Bounds on ground-state correlations in the extended Hubbard model on the dimerized chain at n = 1

Spin-½ electrons move on an infinite one-dimensional lattice with sites A and B in each cell. Each cell's bonds, with the far end's cell offset in brackets, are of two types:
  α (strong): A–B, with t = 1, V = 1
  β (weak): B–A(1), with t = 0.7, V = 0.7
Each site has two bonds.

  H = Σ_bonds [−t T_ij + V q_i q_j] + Σ_sites (U/2) q_i²,

with T_ij = Σ_σ (c†_iσ c_jσ + h.c.) and q_i = n_i − 1. Here U = 8. There is n = 1 electron per site, and e is the ground-state energy per site. What can be proved about ⟨q(A0)²⟩ and ⟨S(A0)·S(B0)⟩, with S_i the spin at i, and about other local means, in any ground state averaged over the translations and point symmetries of H? Sites are named by position, so B1 is site B of cell 1.

Bounds and proved ranges are rounded outwards (lower ends down, upper ends up). Percentages and ratios come from the printed numbers.

Averaging also over spin rotations and the particle–hole symmetry changes none of the means bounded here. The state's expectation values (moments) have the given density, and obey four more kinds of constraint. Minimizing and maximizing a mean over all symmetric moments that do so is a semidefinite program, whose dual certifies the range.

Positivity: ⟨O†O⟩ ≥ 0 for every O on one bond, and for all linear combinations of the following. Operators are taken from windows: those of radius 0 to 7, counted in bonds, around the sites B0 A1 hold 2, 4, 6, 8, 10, 12, 14 and 16 sites. The largest supplies c_i; b_i. That of radius 5 supplies S_i; {n_i, n_i²}; c_i c_i; c†_i c_j; c_i c_j; q_i c_j; S_i c_j; c†_i c_j c_j; S_i S_j. Here a pair i, j is a bond; b_iσ = (2n_i,−σ − 1)c_iσ. Adjoints and all spin components are included. Positivity is also imposed for all O on the sites A0 B0 A1 B1. These involve 849 moments and give e ≥ −0.30890.

Energy: a ground state lies below every trial state. Uncorrelated sites, filled at random so as to minimize just the on-site terms, have energy 0. A Hartree–Fock state (local spins up to 0.47, hardly any net spin) gives e ≤ −0.20699. Matrix-product states of bond dimension 16 and 40 give e ≤ −0.30431 and −0.30434. So the moments' energy is held below −0.30434.

Stationarity: ⟨[H, O]⟩ = 0 for every number-conserving O. A search among O of low degree gave twelve independent equations with no new moments, raising the bound to −0.30737.

Stability: the state is a ground state of H − μN for some chemical potential μ, so ⟨O†[H − μN, O]⟩ ≥ 0. This is imposed for linear combinations of one-site operators from the window of radius 5. Particle–hole symmetry allows μ = 0, so they may add or remove particles. For Hermitian O it is the sum rule ⟨[O, [H, O]]⟩ ≥ 0:
  O = q(A1) gives ⟨T(A1,B1)⟩ + 0.7⟨T(B0,A1)⟩ ≥ 0.

The table has the proved ranges as constraints are added, and then as some are weakened again.
constraints | ⟨q(A0)²⟩ | ⟨S(A0)·S(B0)⟩ | seconds
single bonds and energy | 0.0098 to 0.4391 | −0.743 to 0.133 | <0.1
positivity and energy | 0.0604 to 0.0966 | −0.688 to −0.572 | 5
+ stationarity | 0.0734 to 0.0795 | −0.682 to −0.589 | 6
+ stability | 0.0734 to 0.0795 | −0.682 to −0.589 | 7
all four, with the mean-field ceiling −0.20699 | 0.0472 to 0.1183 | −0.690 to −0.030 | 7
no energy ceiling | 0.0000 to 0.1276 | −0.690 to 0.250 | 7
no energy ceiling and no stability | 0.0000 to 1.0000 | −0.690 to 0.250 | 5
For ⟨q(A0)²⟩, stationarity narrows the range by 83%. With no ceiling it is 21 times as wide, and there stability cuts 87% of the range. For ⟨S(A0)·S(B0)⟩, stationarity narrows the range by 20%. With no ceiling it is 10 times as wide.

With all constraints, and P_ij = c†_i↑ c†_i↓ c_j↓ c_j↑ + h.c., the proved ranges are these, beside uncertified values.
mean | bonds apart | proved range | best trial state | mean field
⟨q(A0)²⟩ | 0 | 0.0734 to 0.0795 | 0.0754 | 0.0566
⟨T(A0,B0)⟩ | 1 | 0.894 to 0.986 | 0.963 | 0.559
⟨T(B0,A1)⟩ | 1 | 0.218 to 0.362 | 0.255 | 0.366
⟨T(A0,B1)⟩ | 3 | −0.177 to 0.018 | −0.069 | −0.015
⟨T(B0,A2)⟩ | 3 | −0.140 to 0.062 | −0.006 | −0.010
⟨S(A0)·S(B0)⟩ | 1 | −0.682 to −0.589 | −0.661 | −0.251
⟨S(B0)·S(A1)⟩ | 1 | −0.208 to −0.042 | −0.094 | −0.234
⟨S(A0)·S(A1)⟩ | 2 | 0.033 to 0.144 | 0.078 | 0.222
⟨S(A0)·S(B1)⟩ | 3 | −0.193 to −0.038 | −0.093 | −0.222
⟨q(B0) q(A1)⟩ | 1 | −0.0164 to −0.0082 | −0.0105 | −0.0168
⟨q(A0) q(B0)⟩ | 1 | −0.0657 to −0.0586 | −0.0633 | −0.0391
⟨q(A0) q(A1)⟩ | 2 | −0.0039 to 0.0024 | −0.0005 | −0.0003
⟨q(A0) q(B1)⟩ | 3 | −0.007 to 0.007 | −0.001 | −0.00003
⟨P(A0,B0)⟩ | 1 | 0.0587 to 0.0656 | 0.0632 | 0.0391
⟨P(B0,A1)⟩ | 1 | 0.0078 to 0.0154 | 0.0101 | 0.0168
⟨P(A0,A1)⟩ | 2 | −0.0037 to 0.0013 | −0.0009 | −0.0003

The sign of the spin correlation is antiferromagnetic for ⟨S(A0)·S(B0)⟩, ⟨S(B0)·S(A1)⟩ and ⟨S(A0)·S(B1)⟩, and ferromagnetic for ⟨S(A0)·S(A1)⟩. The ranges prove, for instance, ⟨T(A0,B0)⟩ > ⟨T(B0,A1)⟩, ⟨S(B0)·S(A1)⟩ > ⟨S(A0)·S(B0)⟩, ⟨q(B0) q(A1)⟩ > ⟨q(A0) q(B0)⟩ and ⟨P(A0,B0)⟩ > ⟨P(B0,A1)⟩. They exclude the mean-field value of 11 of these means. The energy itself is known to 1.0% of the 0.30434 gained over the uncorrelated sites: −0.30737 ≤ e ≤ −0.30434.